Zero-point isotope shift between ²⁴Mg¹¹⁵In and ²⁶Mg¹¹⁵In

The ²Π state of ²⁴Mg¹¹⁵In, not rotating and with electron spin ignored, is modelled in cm⁻¹ on the whole line by

H = −1.91149 d²/dx² + V, V = 2449y² + 110y³ − 150y⁴ − 120y⁵, y = 1 − e⁻ˣ < 1.

Here x = 1.5(r − 3.033) for a bond length r in Å, and the reduced mass 19.843 u gives the kinetic coefficient K = 1.91149. V was fitted to CCSD(T)/def2-TZVPP energies from 2.71 to 3.79 Å (rms error 0.5 cm⁻¹ about its unrounded minimum) and made to keep a single well outside that range; the rounded numbers define H.

For ²⁶Mg¹¹⁵In (reduced mass 21.1908 u) V is the same and K = 1.78991. With E(K) the lowest eigenvalue, bound Δ = E(1.91149) − E(1.78991), and the rms spread of r in ²⁴Mg¹¹⁵In. All claims are about this model, not about experiment.

Bounds, including derived ones and any figure marked "at least", are rounded outwards (lower ones down, upper ones up). Percentages of Δ come from the printed bounds, and ⟨V⟩ is the printed upper bound less the kinetic energy.

Sturm's theorem gives V ≥ 2289y², a Morse curve, so at each K used below

E(K) ≥ √(2289K) − K/4.

This is 65.66 for ²⁴Mg¹¹⁵In and 63.56 for ²⁶Mg¹¹⁵In. The state exp(−px − be⁻ˣ) has kinetic energy Kp/2. For ²⁴Mg¹¹⁵In, p = 35.23 and b = 35.7 give 33.67090 and ⟨V⟩ ≈ 34.20475, so E ≤ 67.87565, with energy variance 0.2200. For ²⁶Mg¹¹⁵In, p = 36.43 and b = 36.9 give 32.60321 and ⟨V⟩ ≈ 33.09531, so E ≤ 65.69852, with energy variance 0.2007. From V ≥ 2280y², the next levels are at least 193.7 and 187.6. Temple's inequality subtracts 0.2200/125.82 and 0.2007/121.90, leaving the lower bounds 67.87389 and 65.69687.

Subtracting gives −0.1 ≤ Δ ≤ 4.4 with the Morse bound, which does not even fix the sign. But H is linear in K, so E(K) is concave, and the slope Δ/0.12158 lies between those of chords reaching a distance h further out on either side, to fictitious masses. Errors in E are then multiplied by 0.12158/h, while curvature costs more as h grows. With h = 0.9, the Morse formula gives E(2.81149) ≥ 79.51 and E(0.88991) ≥ 44.91, so

(79.51 − 67.87565)/0.9 ≤ Δ/0.12158 ≤ (65.69852 − 44.91)/0.9, or 1.5 ≤ Δ ≤ 2.9.

The table repeats this with three grades of bound on E, each also calculated at the fictitious masses. The last multiplies the trial state by a sextic in y (6 ms per mass), which gives [67.8751700, 67.8751702] and [65.6980690, 65.6980691] for the two real ones.

Δ from | Morse | Temple | Temple, 7 functions
subtraction | [−0.1, 4.4] | [2.1753, 2.1788] | [2.1771009, 2.1771012]
h = 0.9 | [1.5, 2.9] | [1.93, 2.61] | [1.93, 2.61]
h = 0.3 | [1.1, 3.2] | [2.06, 2.32] | [2.06, 2.32]
h = 0.07 | [−1.8, 5.9] | [2.11, 2.24] | [2.12, 2.24]
h = 0.02 | [−12, 16] | [2.12, 2.24] | [2.135, 2.221]
h = 0.004 | [−66, 68] | [2.08, 2.27] | [2.140, 2.216]

With the Morse bound, chords at h = 0.9 narrow the width from 207% of Δ to 64%. With Temple's, subtraction (0.16% of Δ) beats the best chords (5.5%, at h = 0.02). With 7 functions, subtraction (1.4×10⁻⁵% of Δ) beats the best chords (3.5%, at h = 0.004). The table's best ends give 2.1771009 ≤ Δ ≤ 2.1771012 cm⁻¹. The harmonic rule √2449·(√1.91149 − √1.78991) = 2.21165 is too high by at least 0.034; less the Morse term 0.12158/4 it is 2.18126, too high by at least 0.0041.

The slope dE/dK is ⟨−d²/dx²⟩. Chords to K = 1.91149 ± 0.002, with 11 functions, put it between 17.608 and 17.6175, so Heisenberg's inequality gives Var x ≥ 1/(4·17.6175). In the other direction, the sum rule Σₙ(Eₙ − E₀)|x₀ₙ|² = 1.91149 gives Var x ≤ 1.91149/(E₁ − E₀). From V ≥ 2280y², E₂ ≥ 318, and Lehmann's method with 10 functions proves E₁ − E₀ ≥ 132.898. Dividing by the scale 1.5 Å⁻¹, the rms spread of r in ²⁴Mg¹¹⁵In lies in [7.941, 7.996] pm. A grid solution has 7.969 pm, with 1.3% of the sum rule beyond n = 1 (both uncertified). The harmonic value 7.8793 pm is too low by at least 0.061 pm.

Gaps and ratios use the printed bounds unless stated. Intermediate decimals and uncertified values are each rounded from full precision.